Choosing operators to bound an electron attachment energy: 4 electrons in 4 orbitals of MnH₂O₂⁺

MnH₂O₂⁺, tetrahedral at the metal. Bond lengths in Å: Mn–O4, Mn–O5 1.59. We keep 4 electrons in 4 localized RHF/def2-SVP orbitals, and freeze the other 38. Filled in the mean field: 1 = σ(Mn–O4), 2 = σ(Mn–O5). Empty: 3 = σ*(O4–Mn–O5), 4 = outer hybrid(Mn). Outer orbitals lie beyond the valence shells.

Let a_p and b_p remove an up and a down electron from orbital p, and E_pq = a_p†a_q + b_p†b_q. Then H = Σ h_pq E_pq + ½ Σ (pq|rs) (E_pq E_rs − δ_qr E_ps) is defined by these rounded integrals, with h_pq = h_qp and (pq|rs) = (qp|rs) = (rs|pq). Any others are set to zero. That can drop small repulsion integrals, apart from their mean field, which we add to h. With that and the rounding, this H is only a model of the active space. Energies are in millihartree.
h11 = −2381, h22 = −2381, h33 = −1949, h44 = −905, h12 = 78, h13 = 111, h14 = −34, h23 = −111, h24 = 34, h34 = 159
(11|11) = 633, (11|22) = 365, (11|33) = 499, (11|44) = 391, (22|22) = 633, (22|33) = 499, (22|44) = 391, (33|33) = 533, (33|44) = 413, (44|44) = 442
(12|12) = 19, (13|13) = 137, (14|14) = 34, (23|23) = 137, (24|24) = 34, (34|34) = 54
(11|12) = −32, (11|13) = 49, (11|14) = −5, (11|23) = 98, (11|24) = −28, (11|34) = −81, (22|12) = −32, (22|13) = −98, (22|14) = 28, (22|23) = −49, (22|24) = 5, (22|34) = −81, (33|12) = −45, (33|13) = −51, (33|14) = 30, (33|23) = 51, (33|24) = −30, (33|34) = −93, (44|12) = −37, (44|13) = −71, (44|14) = 19, (44|23) = 71, (44|24) = −19, (44|34) = −36
(12|13) = 36, (12|14) = −17, (12|23) = −36, (12|24) = 17, (12|34) = 22, (13|14) = −42, (13|23) = −32, (13|24) = 28, (13|34) = 29, (14|23) = 28, (14|24) = −14, (14|34) = −23, (23|24) = −42, (23|34) = −29, (24|34) = 23

Let E₁ be the lowest energy of this finite-basis H for 4 electrons with total spin 0 (sector 1), and E₂ that for 5 electrons with total spin 1/2 (sector 2), in the same orbitals. To bound E₂ − E₁ we need both energies from both sides. ⟨H⟩ is linear in the moments γ_pq = ⟨E_pq⟩ and Γ(pq|rs) = ⟨E_pq E_rs⟩ − δ_qr γ_ps, the spin-free one- and two-electron reduced density matrices (RDMs). As H is real, we can take the state to be real, with γ_pq = γ_qp and Γ(pq|rs) = Γ(rs|pq) = Γ(qp|sr). Minimizing ⟨H⟩ over all values of the moments that meet a chosen set of necessary conditions is a semidefinite program, and gives a lower bound (the variational 2-RDM method, or bootstrap).

Our operators are the excitations E_pq, the triplet excitations M_pq = √6 b_p†a_q, the singlet pairs S_pq = b_q a_p + b_p a_q, the triplet pairs T_pq = √6 a_q a_p, the hole pairs S† and T†, and c_p = √2 a_p and c†. The square roots only clear fractions. Averaging a state over all directions of its spin leaves γ and Γ unchanged, so we always do so, for trial states too. Then γ and Γ determine the averages of our operators' products. Normal ordering gives
⟨M_pq†M_rs⟩ = 3δ_pr γ_qs − Γ(qp|rs) − 2Γ(qs|rp)
⟨S_pq†S_rs⟩ = Γ(pr|qs) + Γ(ps|qr)
⟨T_pq†T_rs⟩ = Γ(pr|qs) − Γ(ps|qr)
For holes, add 2δ_pq w_rs + 2δ_rs w_pq − δ_ps w_rq − δ_rq w_ps to each Γ(pq|rs), where w = δ − γ.

The N-representability conditions that we impose are:
- Sum rules, two for the number of electrons and one for the total spin: in sector 1, Σ γ_pp = 4, Σ_r Γ(pq|rr) = 3γ_pq and Σ_r Γ(pr|rq) = 0, and in sector 2, Σ γ_pp = 5, Σ_r Γ(pq|rr) = 4γ_pq and Σ Γ(pq|qp) = −4.
- Box bounds: 0 ≤ γ_pp ≤ 2, 0 ≤ Γ(pp|qq) ≤ 4, and any other γ is within ±1 and Γ within ±2.
- ⟨A†A⟩ ≥ 0 for each single operator A above.
- The square O†O has ⟨O†O⟩ ≥ 0 for every real combination O of the operators in a chosen basis, so that their moment matrix ⟨A†B⟩ is positive semidefinite. It has a block for each type of operator, and the constant 1 counts as type E. Complete blocks give the P (S, T), Q (S†, T†) and G (E, M) conditions.

This H is small enough to diagonalize, so we do that first. To make a trial state for each sector, we take the main kets of its exact lowest state, and optimize and round their amplitudes. Each trial state, which we don't normalize, gives an upper bound. In its kets, pq creates the singlet pair a_p†b_q† + a_q†b_p†, pp creates a_p†b_p†, and a lone p creates a_p†.
ψ₁ = 500|11 22⟩ − 61|11 33⟩ − 61|22 33⟩ − 19|12 33⟩ + 9|11 34⟩ + 9|22 34⟩ + 8|12 34⟩ − 5|11 44⟩ − 5|22 44⟩ + 4|11 23⟩ − 4|13 22⟩ − 3|12 44⟩ − 2|11 24⟩ + 2|14 22⟩
Its energy is U₁ ≈ −6877.643, and its correlation energy, counted from its first ket, is 42. The orbitals hold 1.97, 1.97, 0.07 and 0.00 electrons, each rounded separately.

ψ₂ = 1000|11 22 3⟩ + 99|11 22 4⟩ + 97|11 33 2⟩ − 97|22 33 1⟩ − 29|11 33 4⟩ − 29|22 33 4⟩ − 20|12 33 4⟩ − 13|11 44 3⟩ − 13|22 44 3⟩ − 11|11 34 2⟩ + 11|22 34 1⟩ + 8|11 44 2⟩ − 8|22 44 1⟩ − 6|12 44 3⟩ + 2|11 23 4⟩ − 2|13 22 4⟩
Its energy is U₂ ≈ −7087.216, and its correlation energy, counted from the determinant of its most occupied natural orbitals, is 7.4. The orbitals hold 1.99, 1.99, 1.01 and 0.01 electrons. We also solve each sector with complete blocks beforehand, and use those bounds and the exact energies to decide when to stop.

Each sector's gap is its U minus its lower bound, a gain is a rise of that bound, and the window on E₂ − E₁ is the sum of the two gaps. We use one basis for both sectors. We start with an empty basis. The bounds are then −12902 and −14195.

At each step we look for single operators or groups of up to three that would rule out either sector's minimizer, and shortlist them by cheap estimates that use the trial states. We try each candidate by solving both sectors again, and keep the one that narrows the window most per operator. Those that we show or work through are picked afterwards: the winner, the best for each sector alone, and a sample that favours the better ones. We give each with the lowest eigenvalue that its block would have at each sector's minimizer. It can gain only where that is negative. Choices are made before rounding, and ties or very near ties are broken arbitrarily. Gains, losses and computed bounds follow from the rounded gaps, so a very small gain or loss shows as zero. Moments, matrix entries, weights and other diagnostics are each rounded from unrounded values, so they can disagree in the last digits, or show as zero when small. Numbers are computed in floating point unless they are called proved. Proved bounds are rounded outwards, and their differences come from the printed numbers. By the minimizer we mean the optimal moments, taken near their analytic centre if they aren't unique.

The dual solution is a certificate: it writes ⟨H⟩ as the bound plus nonnegative terms, such as weighted squares. A term's slack is its value in ψ, so the slacks add up to the gap and show where the bound, or ψ, falls short. In a tight certificate, an operator's square can therefore have a large weight only if the operator nearly annihilates ψ. A certificate's split into squares isn't unique, so squares that we quote in different places can come from different splits.

Step 1. The gaps are 6024 and 7108. We try 16 candidates, and show 8.
The minimizer in sector 2 has Γ(11|13) = −2 (0.09 in ψ₂; coefficient 98 in ⟨H⟩, counting every term with this moment), γ13 = 1 (0.09 in ψ₂; coefficient 222 in ⟨H⟩), γ11 = 2, γ33 = 1, Γ(11|11) = 2, Γ(11|33) = 2 and Γ(13|31) = −1. For O = M11 − M13,
⟨O†O⟩ = [3γ11 − 3Γ(11|11)] + [3γ33 − 2Γ(11|33) − Γ(13|31)] − 2[3γ13 − 3Γ(11|13)] = 0.00 + 0.00 − 18.00 = −18.00, against 0.1 in ψ₂.
add | eigenvalue in sector 1 | in sector 2 | gain in sector 1 | in sector 2
M11, M13 | −6.0 | −9.0 | 490 | 596
M11, M13, M23 | −12 | −14 | 736 | 890
M13, M22, M23 | −12 | −14 | 736 | 890
M13, M22, M24 | −12 | −14 | 464 | 492
M14, M22, M23 | −12 | −14 | 678 | 830
S11†, S13† | −4.0 | −6.0 | 490 | 596
S12†, S13†, S23† | −8.0 | −6.0 | 420 | 510
S12†, S13†, S24† | −8.0 | −6.7 | 364 | 494
We keep M11 and M13. Since M13 puts an electron into the nearly full σ(Mn–O4), it nearly annihilates ψ₂, and its square averages to only 0.036 there. The new certificate in sector 2 has M13 in the square of M13 − 0.89 M11, with weight 39.

Step 2. The gaps are 5534 and 6512. We try 22 candidates, and show 6.
Sector 1. Terms with most slack, taking at most one from each block: 208(2 − Γ(22|23)) has 413; 122(2 + Γ(11|23)) has 247; 137(2 + Γ(13|13)) has 242.
Sector 2. Terms with most slack: 172(2 − Γ(22|23)) has 361; 137(2 + Γ(13|13)) has 273.
The minimizer in sector 2 has Γ(22|23) = 2 (−0.09 in ψ₂; coefficient −98 in ⟨H⟩), γ23 = −1 (−0.09 in ψ₂; coefficient −222 in ⟨H⟩), γ22 = 2, γ33 = 1, Γ(22|22) = 2, Γ(22|33) = 2 and Γ(23|32) = −1. For O = M22 + M23,
⟨O†O⟩ = [3γ22 − 3Γ(22|22)] + [3γ33 − 2Γ(22|33) − Γ(23|32)] + 2[3γ23 − 3Γ(22|23)] = 0.00 + 0.00 − 18.00 = −18.00, against 0.1 in ψ₂.
add | eigenvalue 1 | eigenvalue 2 | gain 1 | gain 2
M12, M22, M34 | −16 | −12 | 1050 | 1230
M21, M22 | −13 | −10 | 538 | 370
M21, M22, M34 | −16 | −12 | 1062 | 1158
M22, M23 | −13 | −15 | 1088 | 1105
M24 | −8.5 | −8.5 | 188 | 234
M33 | −6.0 | −4.7 | 254 | 43
We keep M22 and M23. Since M23 puts an electron into the nearly full σ(Mn–O5), it nearly annihilates ψ₂, and its square averages to only 0.036 there. The new certificate in sector 2 has M23 in the square of M23 + 0.82 M22 − 0.43 M11 + 0.16 M13, with weight 42, and its cross terms with M23 supply all of the coefficient 72 of Γ(12|31) in ⟨H⟩.

Step 3. The gaps are 4446 and 5407. We try 19 candidates, and show 7.
The minimizer in sector 2 has Γ(13|41) = 2 (−0.09 in ψ₂; coefficient −84 in ⟨H⟩), Γ(11|34) = 2 (0.18 in ψ₂; coefficient −162 in ⟨H⟩), γ11 = 2, γ44 = 0, Γ(11|11) = 2, Γ(33|44) = 0 and Γ(34|43) = 0. For O = M11 + M34,
⟨O†O⟩ = [3γ11 − 3Γ(11|11)] + [3γ44 − 2Γ(33|44) − Γ(34|43)] − 2[Γ(11|34) + 2Γ(13|41)] = 0.00 + 0.00 − 12.00 = −12.00, against 0.1 in ψ₂.
add | eigenvalue 1 | eigenvalue 2 | gain 1 | gain 2
M24 | −12 | −13 | 344 | 513
M31 | −6.0 | −7.3 | 367 | 451
M33 | −8.5 | −7.1 | 180 | 87
M34 | −12 | −12 | 472 | 736
S13†, S14† | −4.0 | −3.0 | 12 | 252
S13†, S14†, S24† | −8.7 | −6.7 | 248 | 494
S14†, S23†, S24† | −8.7 | −6.7 | 248 | 494
We keep M34, which moves an electron from outer hybrid(Mn) to σ*(O4–Mn–O5) and flips its spin. The new certificate in sector 2 has M34 in the square of M34 + 0.44 M11 + 0.44 M22 − 0.2 M13 + …, with weight 48, and its cross terms with M34 supply all of the coefficient −84 of Γ(23|42) in ⟨H⟩.

Step 4. The gaps are 3974 and 4671. We try 19 candidates, and show 7.
The minimizer in sector 2 has Γ(11|14) = 2 (−0.01 in ψ₂; coefficient −10 in ⟨H⟩) and Γ(13|14) = 2 (0.03 in ψ₂; coefficient −84 in ⟨H⟩). For A = M11, B = M13 and C = M41,
⟨A†A⟩ = 3γ11 − 3Γ(11|11) = 0
⟨A†B⟩ = 3γ13 − 3Γ(11|13) = 0, ⟨B†B⟩ = 3γ33 − 2Γ(11|33) − Γ(13|31) = 0
⟨A†C⟩ = −3Γ(11|14) = −6, ⟨B†C⟩ = −3Γ(13|14) = −6, ⟨C†C⟩ = 3γ11 − 2Γ(11|44) − Γ(14|41) = 6
So O = A + B + C has ⟨O†O⟩ = −18, against 5.9 in ψ₂.
add | eigenvalue 1 | eigenvalue 2 | gain 1 | gain 2
M24 | −12 | −14 | 336 | 484
M31 | −7.8 | −7.8 | 491 | 549
M33 | −10 | −7.6 | 300 | 198
M41 | −11 | −11 | 538 | 589
M42 | −11 | −11 | 538 | 589
M44 | −10 | −10 | 300 | 372
S14, S23, S34 | −8.0 | −7.7 | 333 | 486
We keep M41, which moves an electron from σ(Mn–O4) to outer hybrid(Mn) and flips its spin. The new certificate in sector 2 has M41 in the square of M13 − M23 − 0.61 M22 + 0.44 M41 + …, with weight 32, and its cross terms with M41 supply all of the coefficient 56 of Γ(13|24) in ⟨H⟩.

Step 5. The gaps are 3436 and 4082. We try 18 candidates, and show 9.
Sector 1. Terms with most slack: 137(2 + Γ(13|13)) has 242; 137(2 + Γ(23|23)) has 242.
Sector 1. The off-diagonal moments that lower the minimizer's energy most, relative to ψ₁, are Γ(33|34) = 2 (−0.01 in ψ₁; coefficient −186 in ⟨H⟩), Γ(13|44) = 2 (0.00 in ψ₁; coefficient −142 in ⟨H⟩) and Γ(23|44) = −2 (0.00 in ψ₁; coefficient 142 in ⟨H⟩).
The minimizer in sector 2 has Γ(13|44) = 2 (0.00 in ψ₂; coefficient −142 in ⟨H⟩), Γ(14|43) = 2 (0.00 in ψ₂; coefficient −46 in ⟨H⟩), γ44 = 0.00, Γ(11|44) = 0.00, Γ(14|41) = 0.00, Γ(33|44) = 0.00 and Γ(34|43) = 0.00. For O = M14 + M34,
⟨O†O⟩ = [3γ44 − 2Γ(11|44) − Γ(14|41)] + [3γ44 − 2Γ(33|44) − Γ(34|43)] − 2[2Γ(13|44) + Γ(14|43)] = 0.00 + 0.00 − 12.00 = −12.00, against less than 0.1 in ψ₂.
add | eigenvalue 1 | eigenvalue 2 | gain 1 | gain 2
M12 | −12 | −11 | 461 | 429
M14 | −10 | −10 | 264 | 402
M21 | −12 | −11 | 495 | 478
M32 | −8.4 | −8.6 | 471 | 563
M33 | −12 | −9.2 | 451 | 262
M33, M43, M44 | −20 | −20 | 784 | 1051
M43, M44 | −15 | −16 | 784 | 868
M44 | −12 | −11 | 451 | 372
S22†, S33† | −2.6 | −4.0 | 253 | 274
We keep M32, which moves an electron from σ(Mn–O5) to σ*(O4–Mn–O5) and flips its spin.

Step 6. The gaps are 2965 and 3519. We try 16 candidates, and show 7.
The minimizer in sector 1 has Γ(12|13) = −2 (0.00 in ψ₁; coefficient 72 in ⟨H⟩), γ11 = 1.87, γ33 = 0.25, Γ(11|22) = 3.61, Γ(11|33) = 0.25, Γ(12|21) = −1.61 and Γ(13|31) = −0.13. For O = M13 − M21,
⟨O†O⟩ = [3γ33 − 2Γ(11|33) − Γ(13|31)] + [3γ11 − 2Γ(11|22) − Γ(12|21)] + 6Γ(12|13) = 0.38 + 0.00 − 12.00 = −11.62, against 0.2 in ψ₁.
add | eigenvalue 1 | eigenvalue 2 | gain 1 | gain 2
M14 | −9.3 | −8.8 | 288 | 392
M21 | −12 | −11 | 547 | 582
M24 | −15 | −14 | 483 | 588
M43 | −10 | −7.4 | 257 | 253
S33, S34 | −3.8 | −3.8 | 221 | 212
S11†, S33† | −2.6 | −4.0 | 247 | 273
T13†, T23† | 0 | −5.9 | 0 | 198
We keep M21, which moves an electron from σ(Mn–O4) to σ(Mn–O5) and flips its spin.

Step 7. The gaps are 2418 and 2937. We try 15 candidates, and show 10.
Sector 2. Terms with most slack: 137(2 + Γ(13|13)) has 273; 89(2 − Γ(33|34)) has 179.
The minimizer in sector 2 has Γ(13|13) = −2 (−0.01 in ψ₂; coefficient 137 in ⟨H⟩), γ11 = 1.93, γ33 = 1.38, Γ(11|33) = 2.60 and Γ(13|31) = −1.30. For O = M13 − 0.9 M31,
⟨O†O⟩ = [3γ33 − 2Γ(11|33) − Γ(13|31)] + 0.81[3γ11 − 2Γ(11|33) − Γ(13|31)] + 5.4Γ(13|13) = 0.24 + 1.53 − 10.80 = −9.03, against 2.4 in ψ₂.
add | eigenvalue 1 | eigenvalue 2 | gain 1 | gain 2
E33, E34 | −1.6 | −2.1 | 99 | 228
M12 | −9.3 | −9.0 | 307 | 426
M14 | −10 | −10 | 431 | 453
M31 | −5.0 | −6.9 | 311 | 484
M44 | −13 | −13 | 544 | 422
M33 | −13 | −12 | 544 | 422
M43 | −10 | −8.2 | 418 | 326
S11†, S33† | −2.8 | −3.9 | 247 | 273
S14†, S23† | −3.9 | −4.0 | 174 | 176
S22†, S24† | −5.0 | −3.3 | 119 | 4
We keep M44, which flips the spin in outer hybrid(Mn).

Step 8. The gaps are 1874 and 2515. We try 14 candidates, and show 8.
Sector 2. Off the diagonal, the energy is lowered most by Γ(33|34) = 2 (−0.01 in ψ₂; coefficient −186 in ⟨H⟩), Γ(11|23) = −2 (−0.19 in ψ₂; coefficient 196 in ⟨H⟩), Γ(13|22) = 2 (0.19 in ψ₂; coefficient −196 in ⟨H⟩) and Γ(13|44) = 2 (0.00 in ψ₂; coefficient −142 in ⟨H⟩).
The minimizer in sector 1 has Γ(34|34) = −2 (0.01 in ψ₁; coefficient 54 in ⟨H⟩), Γ(14|14) = −2 (−0.02 in ψ₁; coefficient 34 in ⟨H⟩), Γ(13|13) = −2 (−0.24 in ψ₁; coefficient 137 in ⟨H⟩), Γ(11|11) = 1.72, Γ(33|33) = 0.51 and Γ(44|44) = 0. For O = S44 + 0.9 S33 + 0.8 S11,
⟨O†O⟩ = 2Γ(44|44) + 1.62Γ(33|33) + 1.28Γ(11|11) + 3.6Γ(34|34) + 3.2Γ(14|14) + 2.88Γ(13|13) = 0.00 + 0.83 + 2.20 − 7.20 − 6.40 − 5.76 = −16.33, against 1.9 in ψ₁.
add | eigenvalue 1 | eigenvalue 2 | gain 1 | gain 2
M12 | −10 | −9.0 | 414 | 430
M24 | −14 | −13 | 638 | 466
M31 | −5.5 | −6.7 | 317 | 467
M33 | 0 | −12 | 0 | 291
M42 | −10 | −12 | 445 | 365
M43 | −8.4 | −8.6 | 413 | 486
S11, S33, S44 | −6.7 | −6.4 | 314 | 268
S14†, S23† | −3.9 | −4.0 | 170 | 176
We keep M24, which moves an electron from outer hybrid(Mn) to σ(Mn–O5) and flips its spin. The new certificate in sector 1 has M24 in the square of M24 − 0.13 M22 − 0.1 M44 + 0.05 M32 + …, with weight 269, and its cross terms with M24 supply all of the coefficient −84 of Γ(23|24) in ⟨H⟩.

Step 9. The gaps are 1236 and 2049. We try 12 candidates, and show 6.
Sector 1. Terms with most slack: 137(2 + Γ(13|13)) has 242; 54(2 − Γ(22|34)) has 109; 54(2 + Γ(34|34)) has 108.
Sector 1. Off the diagonal, the energy is lowered most by Γ(22|34) = 2 (−0.01 in ψ₁; coefficient −162 in ⟨H⟩), Γ(13|13) = −2 (−0.24 in ψ₁; coefficient 137 in ⟨H⟩) and Γ(33|34) = 0.98 (−0.01 in ψ₁; coefficient −186 in ⟨H⟩).
Sector 2. Terms with most slack: 137(2 + Γ(13|13)) has 273; 76(2 − Γ(22|34)) has 138.
The minimizer in sector 1 has Γ(34|34) = −2 (0.01 in ψ₁; coefficient 54 in ⟨H⟩), Γ(14|14) = −2 (−0.02 in ψ₁; coefficient 34 in ⟨H⟩), Γ(13|13) = −2 (−0.24 in ψ₁; coefficient 137 in ⟨H⟩), Γ(11|11) = 1.67, Γ(33|33) = 0.36 and Γ(44|44) = 0.01. For O = S44 + 0.9 S33 + 0.8 S11,
⟨O†O⟩ = 2Γ(44|44) + 1.62Γ(33|33) + 1.28Γ(11|11) + 3.6Γ(34|34) + 3.2Γ(14|14) + 2.88Γ(13|13) = 0.02 + 0.58 + 2.14 − 7.20 − 6.40 − 5.76 = −16.62, against 1.9 in ψ₁.
add | eigenvalue 1 | eigenvalue 2 | gain 1 | gain 2
E13, E31 | −1.2 | −1.6 | 188 | 233
E13, E31, E34 | −1.5 | −3.3 | 236 | 415
M12 | −11 | −10 | 279 | 404
M14 | −11 | −10 | 413 | 599
S11, S33, S44 | −6.8 | −6.5 | 333 | 283
S11†, S33† | −2.7 | −3.9 | 250 | 272
We keep M14, which moves an electron from outer hybrid(Mn) to σ(Mn–O4) and flips its spin.

Step 10. The gaps are 823 and 1450. We try 10 candidates, and show 7.
Sector 2. Off the diagonal, the energy is lowered most by Γ(11|23) = −2 (−0.19 in ψ₂; coefficient 196 in ⟨H⟩), Γ(13|22) = 2 (0.19 in ψ₂; coefficient −196 in ⟨H⟩), Γ(11|34) = 2 (0.18 in ψ₂; coefficient −162 in ⟨H⟩) and Γ(22|34) = 2 (0.18 in ψ₂; coefficient −162 in ⟨H⟩).
The minimizer in sector 2 has Γ(13|13) = −2 (−0.01 in ψ₂; coefficient 137 in ⟨H⟩), γ11 = 1.97, γ33 = 1.19, Γ(11|33) = 2.32 and Γ(13|31) = −1.16. For O = M13 − 0.8 M31,
⟨O†O⟩ = [3γ33 − 2Γ(11|33) − Γ(13|31)] + 0.64[3γ11 − 2Γ(11|33) − Γ(13|31)] + 4.8Γ(13|13) = 0.09 + 1.56 − 9.60 = −7.95, against 1.9 in ψ₂.
add | eigenvalue 1 | eigenvalue 2 | gain 1 | gain 2
M12 | −9.5 | −10 | 216 | 415
M31 | −4.6 | −6.9 | 311 | 511
M33 | 0 | −10 | 0 | 488
M42 | −9.1 | −8.4 | 293 | 257
M43 | −9.1 | −8.4 | 287 | 498
S11, S33, S44 | −4.8 | −4.6 | 271 | 219
S11†, S22†, S33† | −5.4 | −6.0 | 283 | 340
We keep M31, which moves an electron from σ(Mn–O4) to σ*(O4–Mn–O5) and flips its spin.

Step 11. The gaps are 512 and 939. We try 10 candidates, and show 9.
Sector 1. Terms with most slack: 54(2 + Γ(34|34)) has 108; 46(2 + Γ(24|34)) has 92; 34(2 + Γ(13|42)) has 68.
Sector 2. Terms with most slack: the square of M44 + 0.61 M32 + 0.55 M41 − 0.5 M23 + … with weight 37 has 127; 65(2 − Γ(22|34)) has 118.
The minimizer in sector 2 has Γ(24|34) = −2 (−0.01 in ψ₂; coefficient 46 in ⟨H⟩), γ33 = 1.16, γ44 = 0.18, Γ(22|44) = 0.31, Γ(24|42) = −0.18, Γ(33|44) = 0 and Γ(34|43) = 0. For O = M24 − 0.8 M43,
⟨O†O⟩ = [3γ44 − 2Γ(22|44) − Γ(24|42)] + 0.64[3γ33 − 2Γ(33|44) − Γ(34|43)] + 4.8Γ(24|34) = 0.10 + 2.23 − 9.60 = −7.27, against 1.9 in ψ₂.
add | eigenvalue 1 | eigenvalue 2 | gain 1 | gain 2
E24, E34, E43 | −2.7 | −2.2 | 196 | 168
M12 | −9.5 | −8.8 | 223 | 281
M12, M42, M43 | −15 | −14 | 498 | 724
M33 | 0 | −7.6 | 0 | 396
M42 | −8.8 | −8.0 | 239 | 235
M43 | −9.0 | −7.9 | 286 | 451
S23, S33, S44 | −5.5 | −4.2 | 196 | 173
S33, S44 | −3.7 | −3.2 | 104 | 91
S13†, S23† | −0.022 | −1.4 | 2 | 95
We keep M43, which moves an electron from σ*(O4–Mn–O5) to outer hybrid(Mn) and flips its spin.

Step 12. The gaps are 226.1 and 488. We try 10 candidates, and show 9.
Sector 1. Off the diagonal, the energy is lowered most by Γ(12|42) = −2 (0.00 in ψ₁; coefficient 34 in ⟨H⟩), Γ(24|24) = −2 (−0.02 in ψ₁; coefficient 34 in ⟨H⟩), Γ(12|12) = −2 (0.03 in ψ₁; coefficient 19 in ⟨H⟩) and Γ(23|23) = −0.50 (−0.24 in ψ₁; coefficient 137 in ⟨H⟩).
The minimizer in sector 2 has Γ(12|12) = −2 (0.00 in ψ₂; coefficient 19 in ⟨H⟩), γ11 = 1.91, γ22 = 1.64, Γ(11|11) = 1.82 and Γ(22|22) = 1.28. For O = S11† + S22†,
⟨O†O⟩ = [4 − 4γ11 + 2Γ(11|11)] + [4 − 4γ22 + 2Γ(22|22)] + 4Γ(12|12) = 0.00 + 0.00 − 8.00 = −8.00, against 0.02 in ψ₂.
add | eigenvalue 1 | eigenvalue 2 | gain 1 | gain 2
E12, E24 | −1.8 | −1.9 | 66.1 | 66
E12, E24, E42 | −2.4 | −2.4 | 130.8 | 126
M12 | −8.5 | −8.3 | 143.4 | 206
M33 | 0 | −5.3 | 0.0 | 228
M42 | −6.2 | −6.1 | 133.6 | 129
S11†, S22† | −3.9 | −4.0 | 37.9 | 38
S13†, S23† | −0.028 | −1.4 | 2.9 | 93
S14†, S22† | −3.9 | −4.0 | 65.5 | 68
T13†, T23† | −0.0033 | −2.0 | 0.1 | 80
We keep M12, which moves an electron from σ(Mn–O5) to σ(Mn–O4) and flips its spin. To see why M12 and M32 go together, note that M12|22 33 1⟩ = M32|11 22 3⟩. These kets have amplitudes −97 and 1000 in ψ₂, so they cancel in M12 + 0.097 M32. Its square averages to 0.0080 in ψ₂, against 0.034 for M12 alone. The new certificate in sector 2 has M12 in the square of M12 + 0.5 M14 + 0.28 M23 + 0.15 M32 − 0.09 M24 + …, with weight 62, and its cross terms with M12 supply all of the coefficient 34 of Γ(12|42) in ⟨H⟩.

Step 13. The gaps are 82.7 and 281.6. We try 9 candidates.
Sector 1. Off the diagonal, the energy is lowered most by Γ(24|24) = −2 (−0.02 in ψ₁; coefficient 34 in ⟨H⟩), Γ(13|13) = −0.32 (−0.24 in ψ₁; coefficient 137 in ⟨H⟩) and Γ(23|23) = −0.31 (−0.24 in ψ₁; coefficient 137 in ⟨H⟩).
Sector 2. Terms with most slack: the square of M44 + 0.48 M13 + 0.46 M34 − 0.44 M31 + … with weight 77 has 98; 44(2 − Γ(13|32)) has 89; 34(2 + Γ(24|24)) has 67.
Sector 2. Off the diagonal, the energy is lowered most by Γ(13|32) = 2 (−0.01 in ψ₂; coefficient −64 in ⟨H⟩), Γ(23|34) = 1.74 (0.02 in ψ₂; coefficient −58 in ⟨H⟩) and Γ(13|34) = −1.73 (−0.02 in ψ₂; coefficient 58 in ⟨H⟩).
The minimizer in sector 2 has Γ(23|34) = 1.74 (0.02 in ψ₂; coefficient −58 in ⟨H⟩), Γ(33|33) = 1.42 (0.04 in ψ₂), γ33 = 1.44, γ44 = 0.27, Γ(22|44) = 0.46, Γ(24|33) = −0.25 and Γ(24|42) = −0.27. For O = M24 + M33,
⟨O†O⟩ = [3γ44 − 2Γ(22|44) − Γ(24|42)] + [3γ33 − 3Γ(33|33)] − 2[2Γ(23|34) + Γ(24|33)] = 0.16 + 0.06 − 6.46 = −6.24, against 2.8 in ψ₂.
add | eigenvalue 1 | eigenvalue 2 | gain 1 | gain 2
E13, E23 | 0.052 | −1.6 | 0.0 | 88.2
E24, E42 | −1.2 | −1.4 | 63.4 | 62.5
M33 | 0 | −7.8 | 0.0 | 165.4
M42 | −3.8 | −4.2 | 69.0 | 66.6
S22, S44 | −2.5 | −2.7 | 64.4 | 50.9
S11†, S33† | −0.078 | −0.38 | 6.0 | 26.9
S13†, S23† | −0.00054 | −1.5 | 0.0 | 113.0
S22†, S44† | −2.5 | −2.7 | 60.1 | 61.9
T13†, T23† | −0.0058 | −2.4 | 0.2 | 93.8
We keep M33, which flips the spin in σ*(O4–Mn–O5).

Step 14. The gaps are 82.7 and 116.2. We try 5 candidates, and show 4.
Sector 1. Terms with most slack: 34(2 + Γ(24|24)) has 67.
Sector 2. Terms with most slack: 34(2 + Γ(24|24)) has 67; the square of M13 − M23 − 0.51 M11 − 0.5 M22 + … with weight 42 has 26.
Sector 2. Off the diagonal, the energy is lowered most by Γ(24|24) = −2 (−0.03 in ψ₂; coefficient 34 in ⟨H⟩), Γ(23|23) = −0.21 (−0.01 in ψ₂; coefficient 137 in ⟨H⟩) and Γ(13|13) = −0.20 (−0.01 in ψ₂; coefficient 137 in ⟨H⟩).
The minimizer in sector 2 has Γ(24|24) = −2 (−0.03 in ψ₂; coefficient 34 in ⟨H⟩), γ22 = 1.91, γ44 = 0.03, Γ(22|44) = 0.04 and Γ(24|42) = −0.02. For O = M24 − 0.6 M42,
⟨O†O⟩ = [3γ44 − 2Γ(22|44) − Γ(24|42)] + 0.36[3γ22 − 2Γ(22|44) − Γ(24|42)] + 3.6Γ(24|24) = 0.03 + 2.04 − 7.20 = −5.13, against 2.0 in ψ₂.
add | eigenvalue 1 | eigenvalue 2 | gain 1 | gain 2
E24, E42 | −1.2 | −1.3 | 63.4 | 60.0
M42 | −3.8 | −3.8 | 69.0 | 67.9
S22, S44 | −2.5 | −2.5 | 64.4 | 60.4
S11†, S33† | −0.078 | −0.37 | 6.0 | 14.5
We keep M42, which moves an electron from σ(Mn–O5) to outer hybrid(Mn) and flips its spin.

Step 15. The gaps are 13.66 and 48.3. We try 17 candidates, and show 8.
Sector 1. Terms with most slack: the square of M12 − M21 − 0.86 M13 − 0.86 M23 + … with weight 24 has 9.1.
Sector 1. Off the diagonal, the energy is lowered most by Γ(13|13) = −0.32 (−0.24 in ψ₁; coefficient 137 in ⟨H⟩), Γ(23|23) = −0.32 (−0.24 in ψ₁; coefficient 137 in ⟨H⟩), Γ(13|31) = −0.060 (−0.033 in ψ₁; coefficient 137 in ⟨H⟩) and Γ(23|32) = −0.060 (−0.033 in ψ₁; coefficient 137 in ⟨H⟩).
The minimizer in sector 2 has Γ(11|11) = 1.82 (1.98 in ψ₂) and Γ(12|13) = −0.06 (0.00 in ψ₂; coefficient 72 in ⟨H⟩). For A = S11† and B = S23†,
⟨A†A⟩ = 4 − 4γ11 + 2Γ(11|11) = 0
⟨A†B⟩ = 2Γ(12|13) = −0.13, ⟨B†B⟩ = 2 − γ22 − γ33 + Γ(22|33) + Γ(23|32) = 0
So O = A + B has ⟨O†O⟩ = −0.26, against 0.006 in ψ₂.
add | eigenvalue 1 | eigenvalue 2 | gain 1 | gain 2
S14, S24 | −0.0025 | 0.0089 | 0.17 | 0.0
S11†, S22†, S33† | −0.19 | −0.61 | 10.54 | 30.5
S11†, S23† | 0.0015 | −0.13 | 0.00 | 8.1
S11†, S33† | −0.075 | −0.38 | 5.66 | 14.6
S12†, S22†, S33† | −0.075 | −0.44 | 5.76 | 19.7
S13†, S23† | −0.0026 | −0.22 | 0.05 | 8.9
S22†, S23† | −0.020 | −0.036 | 0.82 | 0.2
T13†, T24† | −0.0039 | −0.0076 | 0.08 | 0.3
We keep S11†, S22† and S33†.

Step 16. The gaps are 3.12 and 17.79. We try 14 candidates, and show 9.
Sector 2. Slack in each block or other part of the certificate, leaving out any that rounds to zero: single operators 0.4, M 17.2, S† 0.2.
The minimizer in sector 2 has Γ(13|32) = 0.08 (−0.01 in ψ₂; coefficient −64 in ⟨H⟩) and γ33 = 1.026 (1.011 in ψ₂). For A = T13†, B = T23† and C = T12†,
⟨A†A⟩ = 6 − 3γ11 − 3γ33 + Γ(11|33) − Γ(13|31) = 0
⟨A†B⟩ = −3γ12 + Γ(12|33) − Γ(13|32) = −0.11, ⟨B†B⟩ = 6 − 3γ22 − 3γ33 + Γ(22|33) − Γ(23|32) = 0
⟨A†C⟩ = −3γ23 + Γ(11|23) − Γ(12|31) = −0.04, ⟨B†C⟩ = 3γ13 + Γ(12|23) − Γ(13|22) = −0.04, ⟨C†C⟩ = 6 − 3γ11 − 3γ22 + Γ(11|22) − Γ(12|21) = 0.02
So O = A + B + 0.5C has ⟨O†O⟩ = −0.30, against less than 0.001 in ψ₂.
add | eigenvalue 1 | eigenvalue 2 | gain 1 | gain 2
S33, S44 | 0.0061 | −0.10 | 0.00 | 1.53
S12† | −0.00018 | −0.18 | 0.01 | 4.15
S12†, S13†, S23† | −0.023 | −0.19 | 0.95 | 7.82
S13† | −0.014 | −0.043 | 0.57 | 1.94
S23† | −0.014 | −0.043 | 0.57 | 1.94
S24† | −0.00059 | −0.014 | 0.04 | 1.39
S34† | −0.0048 | −0.011 | 0.46 | 0.53
T12†, T13†, T23† | −0.0029 | −0.13 | 0.16 | 3.95
T13†, T23† | −0.0029 | −0.11 | 0.16 | 3.27
We keep S12†, which puts a singlet pair into σ(Mn–O4) and σ(Mn–O5).

Step 17. The gaps are 3.11 and 13.64. We try 13 candidates, and show 7.
Sector 1. Slack by part: M 2.48, S† 0.63.
The minimizer in sector 2 has Γ(13|32) = 0.06 (−0.01 in ψ₂; coefficient −64 in ⟨H⟩). For A = S13†, B = S23† and C = S34†,
⟨A†A⟩ = 2 − γ11 − γ33 + Γ(11|33) + Γ(13|31) = 0
⟨A†B⟩ = −γ12 + Γ(12|33) + Γ(13|32) = 0.051, ⟨B†B⟩ = 2 − γ22 − γ33 + Γ(22|33) + Γ(23|32) = 0
⟨A†C⟩ = −γ14 + Γ(13|34) + Γ(14|33) = −0.07, ⟨B†C⟩ = −γ24 + Γ(23|34) + Γ(24|33) = 0.07, ⟨C†C⟩ = 2 − γ33 − γ44 + Γ(33|44) + Γ(34|43) = 0.96
So O = A − B + 0.1C has ⟨O†O⟩ = −0.12, against 0.005 in ψ₂.
add | eigenvalue 1 | eigenvalue 2 | gain 1 | gain 2
E12, E21, E34 | −0.0075 | −0.010 | 0.42 | 0.48
S13† | −0.018 | −0.027 | 0.92 | 1.08
S13†, S23†, S34† | −0.025 | −0.11 | 1.31 | 7.11
S14† | −0.00082 | −0.017 | 0.06 | 2.07
S23† | −0.018 | −0.027 | 0.92 | 1.08
S24† | −0.00082 | −0.017 | 0.06 | 2.07
T13†, T23† | −0.0028 | −0.087 | 0.15 | 3.19
We keep S13†, S23† and S34†.

Step 18. The gaps are 1.798 and 6.53. We try 11 candidates, and show 9.
Sector 1. Terms with most slack: the square of M14 − M24 − 0.45 M34 − 0.36 M33 + … with weight 82 has 0.52; the square of S11† + S22† + 0.41 S12† + 0.23 S33† + … with weight 105 has 0.27.
The minimizer in sector 2 has Γ(34|34) = −0.073 (0.00 in ψ₂; coefficient 54 in ⟨H⟩), Γ(33|33) = 0.05 and Γ(44|44) = 0.01. For O = S44 + 0.8 S33,
⟨O†O⟩ = 2Γ(44|44) + 1.28Γ(33|33) + 3.2Γ(34|34) = 0.020 + 0.064 − 0.234 = −0.150, against 0.065 in ψ₂.
add | eigenvalue 1 | eigenvalue 2 | gain 1 | gain 2
E12, E21, E34 | −0.0034 | 0.0027 | 0.257 | 0.00
S13, S33, S44 | 0.0045 | −0.12 | 0.000 | 2.36
S23, S33, S44 | 0.0045 | −0.12 | 0.000 | 2.36
S33, S44 | 0.0052 | −0.10 | 0.000 | 1.88
S34, S44 | 0.0052 | −0.012 | 0.000 | 1.36
S14† | −0.00086 | −0.0023 | 0.037 | 0.33
S14†, S24† | −0.0013 | −0.0030 | 0.282 | 0.42
S24† | −0.00086 | −0.0023 | 0.037 | 0.33
S44† | −0.0083 | −0.011 | 1.086 | 0.83
We keep S44†, which puts a singlet pair into outer hybrid(Mn).

With 24 operators added, the gaps are 0.712 and 5.70. We stop here to keep the program small. Complete blocks would leave 0.077 and 0.141. This is what each of the earlier choices is now worth:
operators | loss in sector 1 if removed | in sector 2
M11, M13 | 55.3 | 236.9
M22, M23 | 55.3 | 236.9
M34 | 94.5 | 149.1
M41 | 1.183 | 2.38
M32 | 4.54 | 4.06
M21 | 9.95 | 6.87
M44 | 0.000 | 136.7
M24 | 52.1 | 82.9
M14 | 52.1 | 82.9
M31 | 4.54 | 4.06
M43 | 83.2 | 9.99
M12 | 9.95 | 6.87
M33 | 0.000 | 12.38
M42 | 1.183 | 2.38
S11†, S22†, S33† | 12.67 | 22.85
S12† | 0.811 | 2.54
S13†, S23†, S34† | 1.929 | 6.98

The sum-of-squares certificate for the conditions that we chose, rounded to rational numbers and verified in exact arithmetic, proves E₁ ≥ −6878.355. These are some of its main squares:
weight | operator | slack
358 | S12† + 0.09 S13† − 0.09 S23† + 0.04 S34† + … | 0.07
194 | M11 + 0.99 M22 + 0.71 M33 + 0.5 M34 + … | 0.17
144 | M24 − 0.3 M23 − 0.22 M14 − 0.11 M22 + … | 0.07
130 | S11† + 0.91 S22† + 0.33 S13† + 0.23 S33† + … | 0.12
The sum M11 + M22 is √6 times the spin-lowering operator of σ(Mn–O4) and σ(Mn–O5) together, whose spins largely cancel: its square averages to 0.00093 in ψ₁, against 0.012 for M11 alone.

The sum-of-squares certificate for the conditions that we chose, rounded to rational numbers and verified in exact arithmetic, proves E₂ ≥ −7092.92. These are some of its main squares:
weight | operator | slack
170 | M34 + 0.31 M11 + 0.31 M22 − 0.21 M44 + … | 2.6
160 | M24 − 0.42 M23 − 0.07 M22 + 0.06 M33 + … | 0.4
160 | M14 − 0.42 M13 + 0.07 M11 − 0.06 M33 + … | 0.4
61 | M12 + 0.52 M13 + 0.48 M21 − 0.41 M11 + … | 0.1
Note that M23|11 33 2⟩ = M33|11 22 3⟩. These kets have amplitudes 97 and 1000 in ψ₂, so they cancel in M23 − 0.097 M33. Its square averages to 0.0078 in ψ₂, against 0.036 for M23 alone.

With the trial states, we have proved −6878.36 ≤ E₁ ≤ −6877.64 and −7092.92 ≤ E₂ ≤ −7087.21, and so −215.28 ≤ E₂ − E₁ ≤ −208.85. In particular, sector 2 is the lower. This holds for this rounded H, and is not a bound for the real molecule. Our earlier diagonalization gave E₂ − E₁ ≈ −209.53.